Certifying the spin gap of maleic anhydride in the Pariser–Parr–Pople model

The molecule is C₄H₂O₃, with the SMILES O=C1C=CC(=O)O1. Its seven heavy atoms, numbered in that order, have one π orbital each, and the seven bonds are 1–2–3–4–5–6, 2–7 and 5–7. The Hamiltonian is H = −t Σ hᵢⱼ + Σ εᵢnᵢ + U Σ nᵢ↑nᵢ↓ + Σ Vᵢⱼ(nᵢ − zᵢ)(nⱼ − zⱼ), where hᵢⱼ = Σσ (c†ᵢσ cⱼσ + h.c.) hops along a bond. Here t = 2.4 eV and U = 11.26 eV. The site energy εᵢ is −4 eV on oxygens 1 and 6, −12 eV on oxygen 7, and 0 elsewhere. The core charge zᵢ is 2 on atom 7, and 1 elsewhere. The geometry is idealized as flat, with bonds of 1.4 Å, regular rings and radial bonds from the rings. The last sum has each pair of atoms once. At r Å apart, Vᵢⱼ is Ohno's form U/√(1 + (Ur/14.4)²) rounded to 0.01 eV, which at the shortest distances gives 7.59 eV at 1.40 Å, 5.54 eV at 2.265 Å and 5.14 eV at 2.49 Å.

For eight π electrons in this finite lattice model, E(S) is the lowest energy with total spin S. Which spin lies lowest, and by how much?

Bounds are rounded outwards (lower ones down, upper ones up). Gaps and percentages come from the rounded numbers.

The Hückel levels are −12.977, −5.274, −5.194, −2.981, −0.426, 2.752 and 4.100 eV, so eight free electrons close a shell below a gap of 2.555 eV. Atom by atom, the frontier orbitals are (0.34, −0.15, −0.60, −0.60, −0.15, 0.34, 0.08) at −2.981 eV and (0.32, −0.48, −0.41, 0.41, 0.48, −0.32, 0) at −0.426 eV.

S | multiplets | free electrons | E(S) ≤ (numerical eigenvector)
0 | 490 | −52.85 | −36.046
1 | 588 | −50.30 | −34.186
2 | 140 | −42.35 | −28.829
3 | 7 | −32.98 | −23.133

The trial states suggest Δ = E(1) − E(0) ≈ 1.860 eV, but a positive lower bound on Δ needs a lower bound on E(1) above −36.046 eV. We minimize ⟨H⟩ over moments for which ⟨A†B⟩ is a positive semidefinite matrix, and verify the dual solution in interval arithmetic. The sector enters as ⟨A†Z⟩ = 0 for Z = Σnᵢ − 8 and the total Sᶻ − S and S⁺, which annihilate a multiplet's top state. Moments are averaged over the symmetry (1↔6, 2↔5, 3↔4). Rung 0 draws A and B from 1, cᵢσ, nᵢ, nᵢ↑nᵢ↓, cᵢ↑cᵢ↓ and the spins Sᵢ, and each later rung adds a family, all together with adjoints, spin-rotated images and i ↔ j.

rung | added | moments | seconds | E(0) ≥ | E(1) ≥ | Δ ≥ | Δ ≤
0 | – | 89 and 159 | 0.2 | −39.888 | −37.949 | −1.903 | 5.702
1 | nᵢ↓cᵢ↑ on the 7 atoms | 122 and 225 | 0.3 | −37.848 | −36.196 | −0.150 | 3.662
2 | c†c and cc on all 21 pairs (the D, Q and G conditions) | 452 and 1089 | 8.8 | −36.144 | −34.249 | 1.797 | 1.958
3 | Sᶻᵢcⱼ↑ + S⁻ᵢcⱼ↓ on the 7 bonds | 527 and 1239 | 9.8 | −36.140 | −34.249 | 1.797 | 1.954
4 | nᵢcⱼ↑ on the 7 bonds | 659 and 1512 | 11 | −36.126 | −34.247 | 1.799 | 1.940
5 | c†ⱼ↓cᵢ↑cᵢ↓ on the 7 bonds | 839 and 1872 | 16 | −36.116 | −34.245 | 1.801 | 1.930
6 | Sᶻᵢcₖ↑ + S⁻ᵢcₖ↓ on the 9 pairs i, k two bonds apart | 1116 and 2504 | 30 | −36.099 | −34.241 | 1.805 | 1.913

Rung 2 is the first to prove Δ > 0, and the last bracket is 5.8% as wide as the expected gap. For the other spins, rung 0 without the condition on S⁺ gives E(S) ≥ −31.380 eV for all S ≥ 2. So the ground state is a singlet, and these bounds put every other spin at least 1.805 eV higher. Here the sectors are small enough for verified Cholesky factorizations of H − E. With the numerical eigenvectors they give −36.0465 ≤ E(0) ≤ −36.0464 eV and −34.1866 ≤ E(1) ≤ −34.1865 eV, so 1.8598 ≤ Δ ≤ 1.8600 eV. The differences of each rung's two lower bounds, 1.652, 1.895, 1.891, 1.879, 1.871 and 1.858 eV from rung 1 on, are only estimates. At rung 5, a rotation-invariant mixture with only ⟨S²⟩ ≥ 2 has 839 moments and gives E(1) ≥ −34.428 eV, a loss of 0.183 eV. Keeping Sᶻ = 1 but dropping the condition on S⁺ gives −34.246 eV, a loss of 0.001 eV.

Some uncertified moments at rung 6, beside the symmetry-averaged trial states', are:

moment | S = 0, optimum | S = 0, trial | S = 1, optimum | S = 1, trial
⟨Sᶻ₁⟩ | 0.000 | 0.000 | 0.281 | 0.281
⟨Sᶻ₂⟩ | 0.000 | 0.000 | 0.033 | 0.031
⟨Sᶻ₃⟩ | 0.000 | 0.000 | 0.189 | 0.192
⟨Sᶻ₇⟩ | 0.000 | 0.000 | −0.005 | −0.007
⟨h₁₂⟩ | 1.502 | 1.512 | 1.075 | 1.082
⟨h₂₃⟩ | 0.692 | 0.682 | 1.129 | 1.135
⟨h₂₇⟩ | 0.818 | 0.814 | 0.841 | 0.838
⟨h₃₄⟩ | 1.636 | 1.647 | 0.875 | 0.863
electrons per orbital at −5.274 | 1.897 | 1.903 | 1.876 | 1.877
electrons per orbital at −5.194 | 1.960 | 1.964 | 1.737 | 1.746
electrons per orbital at −2.981 | 1.857 | 1.859 | 1.249 | 1.240
electrons per orbital at −0.426 | 0.180 | 0.170 | 1.032 | 1.033